Exactly solvable pieces for the spin-1/2 Heisenberg model on a bond-depleted face-centred cubic lattice, J = (1/4, 1)

Spins 1/2 sit on an infinite face-centred cubic lattice with 1/4 of its bonds removed. Its 3D cell has four sites (A1 to A4), and A2(−1,0,0) is A2 shifted by (−1,0,0) cells. Each cell's 18 bonds form two symmetry classes:
class 1, J₁ = 1/4: A1–A2, A1–A3, A1–A4, A2–A3, A2–A4, A3–A4 (making tetrahedra)
class 2, J₂ = 1: A1–A2(−1,0,0), A1–A2(0,0,1), A1–A3(0,1,0), A1–A3(0,0,1), A1–A4(−1,0,0), A1–A4(0,1,0), A2–A3(1,0,0), A2–A3(0,1,0), A2–A4(0,1,0), A2–A4(0,0,−1), A3–A4(−1,0,0), A3–A4(0,0,−1) (making a connected net)
H = Σ J Sᵢ·Sⱼ counts each bond once, with ħ = 1. Bound the ground-state energy per site, e.

Decimal bounds are rounded outwards (lower ones down, upper ones up). Gaps and percentages come from the printed numbers.

Let cₖ be the mean of ⟨S·S⟩ over class k. The classes have 3/2 and 3 bonds per site, so e = (3/8)c₁ + 3c₂. An operator inequality on a small piece, averaged over its symmetry copies, constrains c₁ and c₂ in any state. Minimizing e under such constraints gives a lower bound. A piece's sites are numbered as listed, and a sum of spins shares its letter with its quantum number.

Single bonds allow −3/4 ≤ c₁, c₂ ≤ 1/4, so e ≥ −81/32, with the optimum c = (−3/4, −3/4).

Stars.
(a) On the six-arm star {A1, A2(−1,0,0), A2(0,0,1), A3(0,1,0), A3(0,0,1), A4(−1,0,0), A4(0,1,0)}, K = S₂+…+S₇ and T = S₁+K give S₁·K = (1/2)T(T+1) − (1/2)K(K+1) − 3/8, with minimum −2 at (K, T) = (3, 5/2) (next −3/2 at (2, 3/2), then −1 at (1, 1/2)). Its six bonds of class 2 give 6c₂ ≥ −2, which the last optimum's −9/2 violates.
(b) On the nine-arm star {A1, A2, A3, A4, A2(−1,0,0), A2(0,0,1), A3(0,1,0), A3(0,0,1), A4(−1,0,0), A4(0,1,0)}, K = S₂+…+S₁₀ and T = S₁+K give S₁·K = (1/2)T(T+1) − (1/2)K(K+1) − 3/8, with minimum −11/4 at (K, T) = (9/2, 4) (next −9/4 at (7/2, 3), then −7/4 at (5/2, 2)). Its bonds 1–2, 1–3, 1–4 (class 1) and 1–5, 1–6, 1–7, 1–8, 1–9, 1–10 (class 2) give 3c₁ + 6c₂ ≥ −11/4, which the last optimum's −27/4 violates.
By (a) and (b), e = (3/8)(6c₂) + (1/8)(3c₁ + 6c₂) ≥ −3/4 − 11/32 = −35/32, now at c = (−1/4, −1/3).

Simplices.
(c) On the triangle {A1, A3, A2(−1,0,0)}, T = S₁+S₂+S₃ gives S₁·S₂ + S₁·S₃ + S₂·S₃ = (1/2)T(T+1) − 9/8, with minimum −3/4 at T = 1/2 (next 3/4 at 3/2). Its bonds 1–2 (class 1) and 1–3, 2–3 (class 2) give c₁ + 2c₂ ≥ −3/4, which the last optimum's −11/12 violates.
By (a) and (c), e = (3/8)(6c₂) + (3/8)(c₁ + 2c₂) ≥ −3/4 − 9/32 = −33/32, now at c = (−1/12, −1/3).

Complete multipartite pieces.
(d) On the square {A1, A2, A3(0,1,0), A4(0,1,0)} (opposite corners first), K = S₁+S₂, L = S₃+S₄ and T = K+L give K·L = (1/2)T(T+1) − (1/2)L(L+1) − (1/2)K(K+1), with minimum −2 at (K, L, T) = (1, 1, 0) (next −1 at (1, 1, 1)). Its four bonds of class 2 give 4c₂ ≥ −2, which the last optimum's −4/3 satisfies.
They gain nothing, as c = (−1/12, −1/3) still satisfies all 5 inequalities kept for these pieces. The others aren't listed here.

Pieces with weighted inner bonds.
(e) On the three-triangle windmill {A1, A2(−1,0,0), A4(−1,0,0), A2(0,0,1), A3(0,0,1), A3(0,1,0), A4(0,1,0)}, K = S₂+S₃, L = S₄+S₅, M = S₆+S₇, N = K+L+M and T = S₁+N give 2S₁·N + S₆·S₇ + S₄·S₅ + S₂·S₃ = T(T+1) − N(N+1) + (1/2)M(M+1) + (1/2)L(L+1) + (1/2)K(K+1) − 3, with minimum −13/4 at (K, L, M, N, T) = (0, 0, 1, 1, 1/2), (0, 1, 1, 2, 3/2) and (1, 1, 1, 3, 5/2) (next −9/4), up to swapping like groups of sites. Its bonds 2–3, 4–5, 6–7 (class 1) and 1–2, 1–3, 1–4, 1–5, 1–6, 1–7 (class 2), counted with their weights, give 3c₁ + 12c₂ ≥ −13/4, which the last optimum's −17/4 violates.
By (a) and (e), e = (1/4)(6c₂) + (1/8)(3c₁ + 12c₂) ≥ −1/2 − 13/32 = −29/32, now at c = (1/4, −1/3).

Trial states give upper bounds.
Put the whole cell up, reversing with each step along the first, second or third axis. Then 0 of 6 and 12 of 12 bonds are antiparallel, so c = (1/4, −1/4) and e ≤ −21/32 = −0.65625.
On each antiparallel bond, with i up and j down, now apply exp(−2iθ SˣᵢSʸⱼ), and write s = sin θ, u = cos θ. These gates commute, and a partner of spin S shortens a site's mean spin by u^(2S). Summing 2S over a site's partners gives m = 6. With g = uᵐ⁻¹, a gated bond's ⟨S·S⟩ is multiplied by gᵢgⱼ + s(gᵢ + gⱼ), and any other's by u^(2S) for each partner that its ends don't share:
  c₁ = (1/4)u⁸
  c₂ = −(1/4)u¹⁰ − (1/2)su⁵
At s = 0.19, c ≈ (0.21581, −0.29467) and e ≤ −0.8030.

Each row keeps the pieces above it, except in the last column. Gaps run from the exact fractions above to the −0.8030 of the gated state, relative to its magnitude.
pieces added | inequalities kept for these pieces (the strongest for each left side) | e ≥ | gap | e ≥ from these and single bonds
single bonds | 4 | −2.5313 | 215% | −2.5313
stars | 7 | −1.0938 | 36% | −1.0938
simplices | 2 | −1.0313 | 28% | −1.4063
complete multipartite pieces | 5 | −1.0313 | 28% | −1.5938
pieces with weighted inner bonds | 53 | −0.9063 | 13% | −0.9063
The last column also rests on:
  2c₁ + 4c₂ ≥ −5/2, from equal weights on the complete bipartite graph of 2 + 3 sites {A1, A2, A3, A3(0,1,0), A4(0,1,0)}
  for simplices, e = (9/8)(−c₁) + (3/2)(c₁ + 2c₂) ≥ −9/32 − 9/8 = −45/32
  for complete multipartite pieces, e = (9/16)(4c₂) + (3/16)(2c₁ + 4c₂) ≥ −9/8 − 15/32 = −51/32
  for pieces with weighted inner bonds, e = (3/8)(−c₁) + (1/4)(3c₁ + 12c₂) ≥ −3/32 − 13/16 = −29/32
Of the inequalities kept in all rows together, 61 aren't printed above, as no bound in the table needs them.

So −0.9063 ≤ e ≤ −0.8030. The gated state leaves slack 0.2320 in (a) and 0.3614 in (e). Multiplied by 1/4 and 1/8, that is 56% and 44% of the gap of 0.1033. With e ≤ −0.8030, single bonds and the lettered inequalities force c₁ ≥ −0.026; −0.334 ≤ c₂ ≤ −0.264. Separable pairs have c₂ ≥ −1/4, so there are entangled bonds in class 2.

Varying J₁ alone also uses:
  7c₁ + 4c₂ ≥ −9/4, from weights 3 (1–2) and 1 (1–3, 1–4, 1–5, 1–6, 2–3, 2–4, 2–5, 2–6) on the 6-site piece {A1, A2, A3, A4, A3(0,1,0), A4(0,1,0)}
The bound is then a broken line:
J₁ | optimal c | e ≥
0 to 1/2 | (1/4, −1/3) | −1 + (3/8)J₁
1/2 to 2 | (−7/36, −2/9) | −2/3 − (7/24)J₁